Certified bond orders and spin correlations of 1,2,4,5-tetramethylenebenzene in the Hubbard model

The molecule is C₁₀H₁₀, with the SMILES [CH2]C1=CC(=C)C(=C)C=C1[CH2]. Its 10 carbons, numbered in that order, have one π orbital each, and the 10 bonds are 1–2–3–4–5, 6–7, 8–9–10, 2–9, 4–6 and 6–8. The Hamiltonian is H = −t Σ hᵢⱼ + U Σ nᵢ↑nᵢ↓, where hᵢⱼ = Σσ (c†ᵢσ cⱼσ + h.c.) hops along a bond. Here t = 1 and U = 1.5, so energies are in units of t.

Consider the lowest state of this finite lattice model with 10 π electrons and total spin S = Sᶻ = 0, or the equal mixture if there are several. We bound its expectation values of nine local operators X, such as h₁₂, n₁↑n₁↓ and S₁·S₂. A bond's order is ⟨hᵢⱼ⟩/2.

Bounds are rounded outwards (lower ones down, upper ones up). Ratios and percentages come from the printed numbers.

The Hückel levels are ±2.303, ±1.618, ±1.303, ±0.618 and 0 (twice), so 10 free electrons leave an open shell, with two in the two orbitals at 0. A Lanczos vector of spin 0 over 63,504 determinants shows that the lowest singlet has ⟨H⟩ ≤ −8.6711, against −8.3350 for the best determinant found, a correlation energy of 0.3361. So that singlet's ⟨X⟩ lies between the least and greatest values over all moments that obey its ceiling on ⟨H⟩, make ⟨A†B⟩ a positive semidefinite matrix, and have ⟨A†Z⟩ = 0 for Z = Σnᵢ − 10 and the total Sᶻ and S⁺. They are also invariant under spin rotations, particle–hole conjugation and the four permutations of the atoms that preserve H. A and B run over 1, cᵢσ, nᵢ, nᵢ↑nᵢ↓, cᵢ↑cᵢ↓ and the spins Sᵢ and the families below, together with adjoints, spin-rotated images and i ↔ j.

level | added | moments | ⟨H⟩ ≥ | room under the ceiling | room/correlation energy | seconds for all X
1 | nᵢ↓cᵢ↑ on the 10 atoms | 91 | −9.1453 | 0.4742 | 141% | 2.3
2 | Sᶻᵢcⱼ↑ + S⁻ᵢcⱼ↓ on the 10 bonds; Sᶻᵢcₖ↑ + S⁻ᵢcₖ↓ on the 14 pairs i, k two bonds apart | 317 | −8.7759 | 0.1048 | 31% | 6.2
3 | nᵢcⱼ↑ on the 10 bonds; c†ᵢσ cⱼσ′ and cᵢσ cⱼσ′ on the 10 bonds; c†ⱼ↓cᵢ↑cᵢ↓ on the 10 bonds | 697 | −8.7506 | 0.0795 | 24% | 26
4 | stationarity conditions, ⟨[H, A†B]⟩ = 0, true of any eigenstate, for A and B of the form cᵢ↑ or nᵢ↓cᵢ↑ | 697 | −8.7471 | 0.0760 | 23% | 23

Each end of each interval on ⟨X⟩ has its own verified certificate.

X | level 1 | level 2 | level 3 | level 4 | symmetry-averaged trial state
h₁₂ | [0.88, 1.71] | [1.11, 1.53] | [1.144, 1.507] | [1.265, 1.427] | 1.354
h₂₃ | [0.68, 1.34] | [0.91, 1.25] | [0.933, 1.223] | [1.016, 1.145] | 1.078
h₂₉ | [0.17, 1.26] | [0.48, 1.01] | [0.535, 0.983] | [0.658, 0.810] | 0.748
h₁₂ − h₂₉ | [−0.26, 1.40] | [0.16, 0.97] | [0.212, 0.917] | [0.471, 0.747] | 0.606
n₁↑n₁↓ | [0.032, 0.222] | [0.090, 0.174] | [0.096, 0.171] | [0.118, 0.154] | 0.138
n₂↑n₂↓ | [0.120, 0.285] | [0.167, 0.234] | [0.1727, 0.2307] | [0.1943, 0.2129] | 0.2031
S₁·S₂ | [−0.62, 0.62] | [−0.350, −0.180] | [−0.342, −0.194] | [−0.300, −0.247] | −0.272
S₁·S₃ | [−0.66, 0.66] | [0.007, 0.136] | [0.026, 0.132] | [0.033, 0.124] | 0.085
S₂·S₉ | [−0.57, 0.57] | [−0.161, 0.005] | [−0.149, −0.009] | [−0.122, −0.019] | −0.074

Level 2 proves that bond 1–2 has a higher order than 2–9 and that the spins on atoms 1 and 3 are ferromagnetically correlated. Subtracting level 4's intervals of h₁₂ and h₂₉ would give [0.455, 0.769], 1.14 times as wide as bounding the difference itself. Stationarity narrows the intervals by 14% for S₁·S₃ up to 68% for n₂↑n₂↓.

A worse trial state raises the ceiling. At level 3 the interval for h₂₉ then grows like this:

ceiling raised by | room | interval | width/√room
0 | 0.0795 | [0.535, 0.983] | 1.6
0.08 | 0.1595 | [0.438, 1.071] | 1.6
0.2 | 0.2795 | [0.329, 1.164] | 1.6
1 | 1.0795 | [−0.124, 1.499] | 1.6

From the first row to the third, the width goes as the room to the power 0.50, near the ½ expected if the least energy at fixed ⟨X⟩ is quadratic in ⟨X⟩.